A spin-5 Bose gas with collision energies 0, 2, 3, 6, 2, 1: bounds for all particle numbers

N bosons of spin f = 5 share one spatial mode, so each has 11 states. With n_F the number of pairs of total spin F = 0, 2, 4, 6, 8, 10,
H = 2 n₂ + 3 n₄ + 6 n₆ + 2 n₈ + n₁₀.
Bound the ground-state energy E_N for every N, and the energy per pair e = lim 2E_N/N².

After allowing for any numerical error, bounds are rounded outwards (lower ones down, upper ones up), and the certificate's constant and x_F terms down. Gaps and percentages come from the printed numbers.

The energy per pair is linear in the fractions x_F of pairs with each F, and any condensate bounds it from above. In one Zeeman state the x_F are squared Clebsch–Gordan coefficients, and the energies are about 1 for |5⟩, 1.474 for |4⟩, 2.900 for |3⟩, 2.592 for |2⟩, 2.389 for |1⟩ and 2.171 for |0⟩. The lowest has x = (0, 0, 0, 0, 0, 1). Among all superpositions of two Zeeman states, the following have the two lowest interior minima. The state √p |4⟩ + √(1 − p) |3⟩ has (28/19) p² + (4683/1615) (1 − p)² + (46/19) p(1 − p), which is at most 1.438213 at p = 0.865. The state √p |1⟩ + √(1 − p) |−1⟩ has at most 2.3887073 p² + 2.3887073 (1 − p)² + 2.7470784 p(1 − p), which is at most 1.881124 at p = 1/2. A search over all 11 amplitudes finds nothing below the best of these, so e ≤ 1.000000, with x ≈ (0, 0, 0, 0, 0, 1.000).

For k = 1, …, 10, the rank-k multipole's square, N + 2 Σ R_k(F) n_F with the 6j symbol R_k(F) = 11{5 5 F; 5 5 k}, isn't negative. So G_k = Σ R_k(F) x_F ≥ −1/(N − 1), which tends to 0. Minimizing over the x_F under such conditions bounds e from below. Start from e ≥ 0 at x₀ = 1, and each time impose the violated one that gains most. Only the closest runners-up are named, and bounds come from the unrounded minima.
1. G₉ = (−16796 x₀ + 1938 x₂ + 7752 x₄ + 2109 x₆ + 134 x₈ + x₁₀)/16796 is −1 there. Imposing G₉ ≥ 0 gives e ≥ 0.999940, at x₀ ≈ 0.0001 and x₁₀ ≈ 0.9999. In its place, G₇ (which was −1.0) would give 0.996243, G₅ (which was −1.0) would give 0.945454 and G₃ (which was −1.0) would give 0.752066.
All 10 now hold. As Σ x_F = 1,
2 x₂ + 3 x₄ + 6 x₆ + 2 x₈ + x₁₀ ≥ 0.9999404 + G₉ + 0.0000596 x₀ + 0.8846749 x₂ + 1.5385211 x₄ + 4.8744939 x₆ + 0.9920815 x₈,
so for every N, 0.9999404 N(N − 1) − N ≤ 2E_N ≤ N(N − 1). This certificate is rounded.

Unrounded, the best condensate has, for k ≤ 8, G₁ ≈ 0.83, G₂ ≈ 0.58, G₃ ≈ 0.33, G₄ ≈ 0.15, G₅ ≈ 0.058, G₆ ≈ 0.017, G₇ ≈ 0.0038, G₈ ≈ 0.00060. Its excess of 0.0000596 over 0.9999404 comes from the certificate's terms (multiplier times value in the unrounded state), led by 1·5.95×10⁻⁵ for G₉ (100%).

Any q of the bosons have at least the q-particle ground energy, so that energy per pair also bounds e. It can be taken for the plain H, or after subtracting the best multiples of the G_k.
q | levels | e ≥, plain | e ≥, with G_k | gap | time
2 | 6 | 0.000000 | 0.999940 | 0.0038% | <1 ms
3 | 18 | 0.999999 | 0.999999 | 6.3×10⁻⁵% | 30 ms
4 | 55 | 0.999999 | 0.999999 | 6.3×10⁻⁵% | 50 ms
6 | 338 | 0.999999 | 0.999999 | 6.3×10⁻⁵% | 0.1 s
Gaps are shares of 85/33 − 1.000000, the gain over the mean pair energy. So 0.999999 ≤ e ≤ 1.000000, with the lower bound from the row q = 3, whose own certificate isn't printed.

At finite N, the bounds on E_N are:
N | ≥ (same certificate) | ≥ (linear program at this N) | ≤ (diagonalization) | ≤ (condensate)
5 | 7.4 | 7.4 | 10.0 | 10.0
6 | 11.9 | 11.9 | 15.0 | 15.0
8 | 23.9 | 23.9 | 28.0 | 28.0
9 | 31.4 | 31.4 | 36.0 | 36.0
12 | 59.9 | 59.9 | 66.0 | 66.0